Is there a complete gap above band 2 of a hexagonal lattice with space group P6₃mc?

An atom in the infinite continuum has H = −∇² + V with

V = 0.6 [sin x − sin y − sin(x − y)] sin z − 0.8 sin 2z.

The coordinates are the phases bᵢ·r of the cell's reciprocal basis, so ∇² = ∂x² + ∂x∂y + ∂y² + 0.5∂z², with energies in units of ħ²b₁²/2m. Reciprocal vectors G = (h, j, l) have integer entries, and |G|² = h² + hj + j² + 0.5l². Bound Δ = min E₃(k) − max E₂(k), over the whole Brillouin zone of the primitive cell.

Bounds are rounded outwards (lower ones down, upper ones up), and squared distances are rounded up. Percentages and bounds on Δ come from the printed numbers, unless marked “before rounding” or “by slope”.

Term by term V ≥ −(0.6×3 + 0.8×1) = −2.6, and subdividing the cell proves V ≥ v = −2.05. Treated as separate oscillators (uncertified), the wells give Δ ≈ 1.2.

well at (in units of π) | per primitive cell | V | curvatures κ | quanta √(2κ) | lowest level
(4/3, 2/3, 0.33) | 2 | −2.04 | 0.673, 0.673, 2.07 | 1.16, 1.16, 2.03 | 0.14

Symmetry and time reversal leave 1/24 of the zone, a polyhedron with corners Γ = (0, 0, 0), A = (0, 0, 1/2), M = (1/2, 0, 0), K = (1/3, 1/3, 0), L = (1/2, 0, 1/2) and H = (1/3, 1/3, 1/2), where |k|² ≤ 11/24. Plane waves up to a cutoff give upper bounds. On the rest H(k) ≥ d(G) = (|G| − |k|max)² − 2.05. If every d exceeds 0.7, subtracting Σ V|G⟩⟨G|V/(d − 0.7) over them (Schur) gives a lower matrix, whose levels below 0.7 are lower bounds at every k. Where a coarse search puts the edges, the two matrices give:

G² up to | waves | least d | E₂ at (1/6, 1/6, 0) | E₃ at K
2 | 23 | (√3 − 0.677)² − 2.05 ≈ −0.9 | ≤ −0.022, no lower bound | ≤ 0.285, no lower bound
4.5 | 73 | (√5 − 0.677)² − 2.05 ≈ 0.4 | ≤ −0.182, no lower bound | ≤ 0.148, no lower bound
7.5 | 157 | (√8 − 0.677)² − 2.05 ≈ 2.6 | [−0.1941, −0.1879] | [0.1387, 0.1457]
11.5 | 273 | (√12 − 0.677)² − 2.05 ≈ 5.7 | [−0.18990, −0.18964] | [0.143571, 0.143597]

With 273 waves, the symmetry points and corners show that Δ ≤ 0.144 + 0.199 = 0.343:

k | levels for V = 0 | lower bands, roughly | E₂ | E₃
Γ | 0, 1/2 (×2) | −0.36 | [−0.213, −0.212] | [0.517, 0.519]
A | 1/8 (×2), 9/8 (×14) | −0.29 | [−0.295, −0.293] | [0.572, 0.573]
M | 1/4 (×2), 3/4 (×6) | −0.24 | [−0.199, −0.197] | [0.173, 0.174]
K | 1/3 (×3) | −0.20 | [−0.205, −0.204] | [0.143, 0.144]
L | 3/8 (×4) | −0.21 | [−0.214, −0.212] | [0.210, 0.212]
H | 11/24 (×6) | −0.20 | [−0.201, −0.200] | [0.228, 0.229]

In between, use that H(k) − |k|² is affine in k. Cut the domain into eight cells and freeze the two lowest states of each centre. Their top Ritz value is at least E₂ and convex in k, so the corners prove E₂ ≤ −0.092:

corners (worst 6 cells) | top Ritz value there
Γ, M, L, (1/6, 1/6, 1/4) | −0.092, −0.108, −0.105, −0.190
Γ, M, (1/6, 1/6, 0), (1/6, 1/6, 1/4) | −0.147, −0.099, −0.181, −0.176
(1/6, 1/6, 1/4), A, L, H | −0.186, −0.201, −0.149, −0.100
(1/6, 1/6, 1/4), M, K, H | −0.139, −0.137, −0.157, −0.118
(1/4, 0, 1/4), A, L, (1/6, 1/6, 1/4) | −0.203, −0.237, −0.119, −0.188
(1/6, 1/6, 1/4), M, L, H | −0.153, −0.121, −0.171, −0.130

For E₃, cut the domain afresh, and in each cell add to the lower matrix a large multiple of the projector on the centre's two lowest states. That has rank two, so the least eigenvalue μ is still at most E₃. For any point c, μ − |k − c|² is concave in k, so its least value at the corners bounds the whole cell. With rounded entries this gives E₃ ≥ 0.104, as the worst cell keeps the better bound that the same test gave on a larger cell, from which it was cut:

corners (worst 6 cells) | μ there | c | squared distance to c | least difference | bound kept from a larger cell
Γ, M, L, (1/6, 1/6, 1/4) | 0.484, 0.122, 0.138, 0.295 | (0.5, 0, 0.22) | 0.275, 0.025, 0.040, 0.084 | 0.097 | 0.104 on Γ, M, L, H
(1/6, 1/6, 0), M, K, (1/3, 1/12, 1/8) | 0.265, 0.157, 0.112, 0.207 | (0.37, 0.26, 0) | 0.070, 0.051, 0.005, 0.047 | 0.106 | –
(1/6, 1/6, 0), (1/3, 1/12, 1/8), K, (1/6, 1/6, 1/4) | 0.280, 0.206, 0.108, 0.293 | K | 0.084, 0.071, 0, 0.115 | 0.108 | –
Γ, A, L, H | 0.458, 0.558, 0.132, 0.138 | (0.39, 0.15, 0.47) | 0.344, 0.234, 0.019, 0.027 | 0.111 | –
(1/6, 1/6, 1/4), M, K, H | 0.259, 0.162, 0.128, 0.207 | (0.38, 0.23, 0.09) | 0.076, 0.044, 0.013, 0.093 | 0.114 | –
(1/4, 0, 0), M, (1/6, 1/6, 0), (1/6, 1/6, 1/4) | 0.305, 0.123, 0.283, 0.295 | M | 0.063, 0, 0.084, 0.115 | 0.123 | –

Conversely, E₂ ≥ −0.18534 at (7/32, 7/32, 0), found by the bisection below, and E₃ ≤ 0.143597 at K, so Δ ≤ 0.328937. The slack is the distance to that, as a share of its size. Now bisect the worst cell repeatedly, each half keeping its parent's bound if that is better. Here the corner values and distances aren't rounded. For comparison, the last column uses only that √(E + 2.05) has slope at most 1 in k, with at least as many cells.

cells | max E₂ ≤ | min E₃ ≥ | Δ ≥ | slack | time | Δ ≥, by slope
3 + 3 | −0.008 | 0.097 | 0.105 | 68% | 0.6 s | −1.998
8 + 8 | −0.092 | 0.104 | 0.196 | 40% | 1.8 s | −1.430
40 + 40 | −0.152 | 0.135 | 0.287 | 13% | 10 s | −0.660
200 + 200 | −0.1794 | 0.1435 | 0.3229 | 1.8% | 52 s | −0.174
800 + 200 | −0.18484 | 0.14357 | 0.32841 | 0.16% | 77 s | 0.041

So 0.32841 ≤ Δ ≤ 0.328937, and the gap is complete. Before rounding, the cutoff's uncertainty in the two levels behind the upper bound makes up 54% of this interval. Discarding the cells whose bounds rule them out puts the minimum within 0.022 of K, up to symmetry. The symmetry points and corners alone overestimate Δ by at least 0.143 + 0.197 − 0.329 = 0.011. The oscillator estimate is about 3.6 to 3.7 times the gap.

The same proof at other depths gives:

V scaled by | max E₂ | min E₃ | Δ
0.25 | [0.442, 0.444] | [0.320, 0.322] | [−0.124, −0.120]
0.5 | [0.264, 0.268] | [0.283, 0.285] | [0.015, 0.021]
0.75 | [0.053, 0.059] | [0.224, 0.226] | [0.165, 0.173]
1 | [−0.18534, −0.18484] | [0.14357, 0.143597] | [0.32841, 0.328937]

The gap opens between 0.25 and 0.5 times this depth.